Random isotopes in a harmonic dice lattice: the zero-point energy

Atoms of mass 1 on the infinite dice lattice (a triangular array of A sites, with a B site in every triangle joined to its corners) have one displacement x each. An A site (1/3 of all) has 6 neighbours, and a B site has 3 neighbours. A bond costs ½K(x_i − x_j)², with K = 1. Independently, with probability 1/5, each atom has its mass multiplied by 3.
Bound the quantum ground-state energy per atom, e, with ħ = 1.

Bounds and ranges, including those in percent, are rounded outwards (lower ends down, upper ends up). Gaps and other percentages come from the printed bounds.

Let ξ = 1 or 1/3 be the factor on an atom's inverse mass, so that ξ_k = ⟨ξᵏ⟩ = 13/15, 37/45, 109/135, 65/81, 973/1215. With D the force-constant matrix in mass-weighted coordinates, e = ½ tr √D per atom. This is 0.94802 to 0.94805 if every ξ = 1, and 0.54734 to 0.54736 if every ξ = 1/3. It is jointly concave in the ξ's and, as a trace norm, jointly convex in their square roots. By Jensen's inequality, the uniform crystal with ξ = 13/15 gives e ≤ 0.8826, and that with ξ = 0.838 ≤ ⟨√ξ⟩² gives e ≥ 0.8678. The latter is also the energy of two pure domains, up to rounding.

At most μ₀ = 1 mode per atom can have ω > 0. The moments μ_k = tr Dᵏ per atom are sums over closed walks on the atoms. Staying has the weight 6/m on A and 3/m on B, and stepping along a bond −K/m. Using one atom j times brings a factor ξ_j:
μ₁ = 4ξ₁ = 52/15
μ₂ = 18ξ₂ + 4ξ₁² = 4006/225
μ₃ = 90ξ₃ + 54ξ₁ξ₂ = 8336/75
μ₄ = 486ξ₄ + 360ξ₁ξ₃ + 148ξ₂² + 28ξ₁²ξ₂ + 8ξ₁⁴ ≈ 763.7720
μ₅ = 2754ξ₅ + 2430ξ₁ξ₄ + 1710ξ₂ξ₃ + 360ξ₁²ξ₃ + 270ξ₁ξ₂² + 180ξ₁³ξ₂ = 18574456/3375

Now 2e sums ω over the modes, and μ_k sums ω²ᵏ. By Hölder's inequality, e ≤ ½√(μ₀μ₁) ≤ 0.9310 and e ≥ ½√(μ₁³/μ₂) ≥ 0.7648. Polynomials that are nonnegative for ω ≥ 0 and have no odd power beyond ω, summed over the modes, do better:
(ω − 1.5)²(ω − 2.5)²(ω² + 8ω + 19.75) = ω⁶ − 20.75ω⁴ + 238.1875ω² − 480ω + 277.734375 ≥ 0, so 960e ≤ 277.734375μ₀ + 238.1875μ₁ − 20.75μ₂ + μ₃, or e ≤ 0.8804.
ω(ω − 2)²(ω − 2.5)²(404ω³ + 3636ω² + 11821ω + 14580) = 404ω⁸ − 8682ω⁶ + 72845.25ω⁴ − 360575ω² + 364500ω ≥ 0, so 729000e ≥ 360575μ₁ − 72845.25μ₂ + 8682μ₃ − 404μ₄, or e ≥ 0.8359.

Such polynomials with n double roots need the moments up to μ_2n, and the best roots are Gauss nodes. The moments are exact, from an expansion in the fluctuations of ξ with the listed number of terms.
n | μ_2n/μ_(2n−1) | terms | e ≥ | e ≤ | gap/upper bound | seconds from n − 1 to n
2 | 6.87 | 124 | 0.846 | 0.880 | 3.9% | 0.003
3 | 7.39 | 734 | 0.8575 | 0.8722 | 1.7% | 0.005
4 | 7.60 | 3826 | 0.8646 | 0.8703 | 0.65% | 0.01
5 | 7.74 | 20020 | 0.8661 | 0.8696 | 0.40% | 0.05
6 | 7.86 | 97806 | 0.86722 | 0.86925 | 0.23% | 0.3
8 | 8.04 | 2330192 | 0.86800 | 0.86897 | 0.11% | 11
In all, 0.86800 ≤ e ≤ 0.86897.

The random mixture lies 0.01% to 0.13% above two pure domains, so zero-point motion strictly favours demixing. At other probabilities, with n = 7 or the domains for the lower bound:
probability | μ₁ | μ₂ | e ≥ | e ≤ | excess over domains
0.1 | 56/15 | 4474/225 | 0.90795 (domains) | 0.90873 | at most 0.086%
0.25 | 10/3 | 151/9 | 0.84785 (domains) | 0.84917 | at most 0.16%
0.5 | 8/3 | 106/9 | 0.74768 (domains) | 0.74935 | at most 0.23%
0.75 | 2 | 7 | 0.64751 (domains) | 0.64886 | at most 0.21%
0.9 | 1.6 | 4.24 | 0.58740 (domains) | 0.58825 | at most 0.15%